Bazley's projection for a perturbed oscillator in three dimensions

(a) A particle in three dimensions has H = −∇² + V with V = V₀ + P, V₀ = r²/4 and P = 1/(r² + 1) (ħ²/2m = 1). E₀ is its lowest energy with angular momentum ℓ = 1. Bound E₀ from below using only matrix elements of 1/P.
(b) As in (a), with P = 1/(r² + 4).

Bounds are rounded outwards (lower ones down, upper ones up). Gaps and percentages come from the rounded numbers as printed.

(a) Writing ψ = rYf(r), with Y a spherical harmonic, makes f a radial function in 5 dimensions, with ∇²f = f″ + 4f′/r and weight r⁴.

With V₀ alone the levels are eₙ = (1/2)(4n + 5), so E₀ ≥ 5/2. As P > 0, Cauchy–Schwarz gives P ≥ Σ|φᵢ⟩(M⁻¹)ᵢⱼ⟨φⱼ| over the first few eigenfunctions, with Mᵢⱼ = (φᵢ, φⱼ/P). This leaves all other levels unmoved. Here 1/P = r² + 1. In units of ‖φ₀‖², integrals are averages over e^(−r²/2), with ⟨rⁿ⁺²⟩/⟨rⁿ⟩ = n + 5.

Start with φ₀ = e^(−r²/4):
  M₀₀ = ⟨1 + r²⟩ = 1 + 5 = 6
The lowest level moves to 5/2 + 1/6 = 8/3, which is under e₁ = 9/2 and so bounds E₀.

Add φ₁ = (1 − r²/5)e^(−r²/4), of energy 9/2 and squared norm 2/5:
  M₀₁ = ⟨1 + 4r²/5 − r⁴/5⟩ = 1 + 4 − 7 = −2
  M₁₁ = ⟨1 + 3r²/5 − 9r⁴/25 + r⁶/25⟩ = 1 + 3 − 63/5 + 63/5 = 4
On this span the operator is diag(e) + M⁻¹diag(‖φ‖²) = [[27/10, 1/25], [1/10, 231/50]]. Its characteristic equation 100E² − 732E + 1247 = 0 has no root below 2.697, which is under e₂ = 13/2 and so bounds E₀.

Add φ₂ = (1 − 2r²/5 + r⁴/35)e^(−r²/4), of energy 13/2 and squared norm 8/35:
  M₀₂ = ⟨1 + 3r²/5 − 13r⁴/35 + r⁶/35⟩ = 1 + 3 − 13 + 9 = 0
  M₁₂ = ⟨1 + 2r²/5 − 86r⁴/175 + 18r⁶/175 − r⁸/175⟩ = 1 + 2 − 86/5 + 162/5 − 99/5 = −8/5
  M₂₂ = ⟨1 + r²/5 − 102r⁴/175 + 34r⁶/175 − 27r⁸/1225 + r¹⁰/1225⟩ = 1 + 1 − 102/5 + 306/5 − 2673/35 + 1287/35 = 16/5
On this span the operator is diag(e) + M⁻¹diag(‖φ‖²) = [[103/38, 1/19, 2/133], [5/38, 177/38, 6/133], [5/76, 3/38, 877/133]]. Its characteristic equation 532E³ − 7428E² + 32559E − 44258 = 0 has no root below 2.7067, which is under e₃ = 17/2 and so bounds E₀.

Upper bound. Take f = (1 + r²)φ with φ = e^(−r²/3), where the prefactor cancels the denominator of P. Averaging over the normalized φ², ⟨rⁿ⁺²⟩/⟨rⁿ⟩ = 3(n + 5)/4, so ⟨r²⟩ = 15/4, ⟨r⁴⟩ = 315/16 and ⟨r⁶⟩ = 8505/64. Then
  norm = ⟨r⁴ + 2r² + 1⟩ = 315/16 + 15/2 + 1 = 451/16
  kinetic = ⟨4r⁶/9 − 16r⁴/9 + 16r²/9⟩ = 945/16 − 35 + 20/3 = 1475/48
  potential = ⟨r⁶/4 + r⁴/2 + 5r²/4 + 1⟩ = 8505/256 + 315/32 + 75/16 + 1 = 12481/256
and E₀ ≤ (1475/48 + 12481/256)/(451/16) = 61043/21648 < 2.8198.

So 2.7067 ≤ E₀ ≤ 2.8198, a gap of 53% of the shift that P causes (0.213). Numerically (uncertified) E₀ ≈ 2.71277. On the same scale the lower bounds 2.5000, 2.6666, 2.6970 and 2.7067 miss it by 100%, 22%, 7.4% and 2.8%, and the upper by 50%.

(b) With V₀ alone the levels are eₙ = (1/2)(4n + 5), so E₀ ≥ 5/2. Here 1/P = r² + 4.

Start with φ₀ = e^(−r²/4):
  M₀₀ = ⟨4 + r²⟩ = 4 + 5 = 9
The lowest level moves to 5/2 + 1/9 = 47/18, which is under e₁ = 9/2 and so bounds E₀.

Add φ₁ = (1 − r²/5)e^(−r²/4), of energy 9/2 and squared norm 2/5:
  M₀₁ = ⟨4 + r²/5 − r⁴/5⟩ = 4 + 1 − 7 = −2
  M₁₁ = ⟨4 − 3r²/5 − 6r⁴/25 + r⁶/25⟩ = 4 − 3 − 42/5 + 63/5 = 26/5
On this span the operator is diag(e) + M⁻¹diag(‖φ‖²) = [[561/214, 2/107], [5/107, 981/214]]. Its characteristic equation 428E² − 3084E + 5143 = 0 has no root below 2.621, which is under e₂ = 13/2 and so bounds E₀.

Add φ₂ = (1 − 2r²/5 + r⁴/35)e^(−r²/4), of energy 13/2 and squared norm 8/35:
  M₀₂ = ⟨4 − 3r²/5 − 2r⁴/7 + r⁶/35⟩ = 4 − 3 − 10 + 9 = 0
  M₁₂ = ⟨4 − 7r²/5 − 29r⁴/175 + 3r⁶/35 − r⁸/175⟩ = 4 − 7 − 29/5 + 27 − 99/5 = −8/5
  M₂₂ = ⟨4 − 11r²/5 + 12r⁴/175 + 22r⁶/175 − 24r⁸/1225 + r¹⁰/1225⟩ = 4 − 11 + 12/5 + 198/5 − 2376/35 + 1287/35 = 136/35
On this span the operator is diag(e) + M⁻¹diag(‖φ‖²) = [[8221/3134, 34/1567, 8/1567], [85/1567, 14409/3134, 36/1567], [35/1567, 63/1567, 20585/3134]]. Its characteristic equation 12536E³ − 172860E² + 745722E − 992917 = 0 has no root below 2.62254, which is under e₃ = 17/2 and so bounds E₀.

Upper bound. Take f = (4 + r²)φ with φ = e^(−r²/3), where the prefactor cancels the denominator of P. Averaging over the normalized φ², ⟨rⁿ⁺²⟩/⟨rⁿ⟩ = 3(n + 5)/4, so ⟨r²⟩ = 15/4, ⟨r⁴⟩ = 315/16 and ⟨r⁶⟩ = 8505/64. Then
  norm = ⟨r⁴ + 8r² + 16⟩ = 315/16 + 30 + 16 = 1051/16
  kinetic = ⟨4r⁶/9 + 8r⁴/9 + 4r²/9⟩ = 945/16 + 35/2 + 5/3 = 3755/48
  potential = ⟨r⁶/4 + 2r⁴ + 5r² + 4⟩ = 8505/256 + 315/8 + 75/4 + 4 = 24409/256
and E₀ ≤ (3755/48 + 24409/256)/(1051/16) < 2.64247.

So 2.62254 ≤ E₀ ≤ 2.64247, a gap of 16% of the shift that P causes (0.123). Numerically (uncertified) E₀ ≈ 2.622958. On the same scale the lower bounds 2.50000, 2.61111, 2.62100 and 2.62254 miss it by 100%, 9.6%, 1.6% and 0.34%, and the upper by 16%.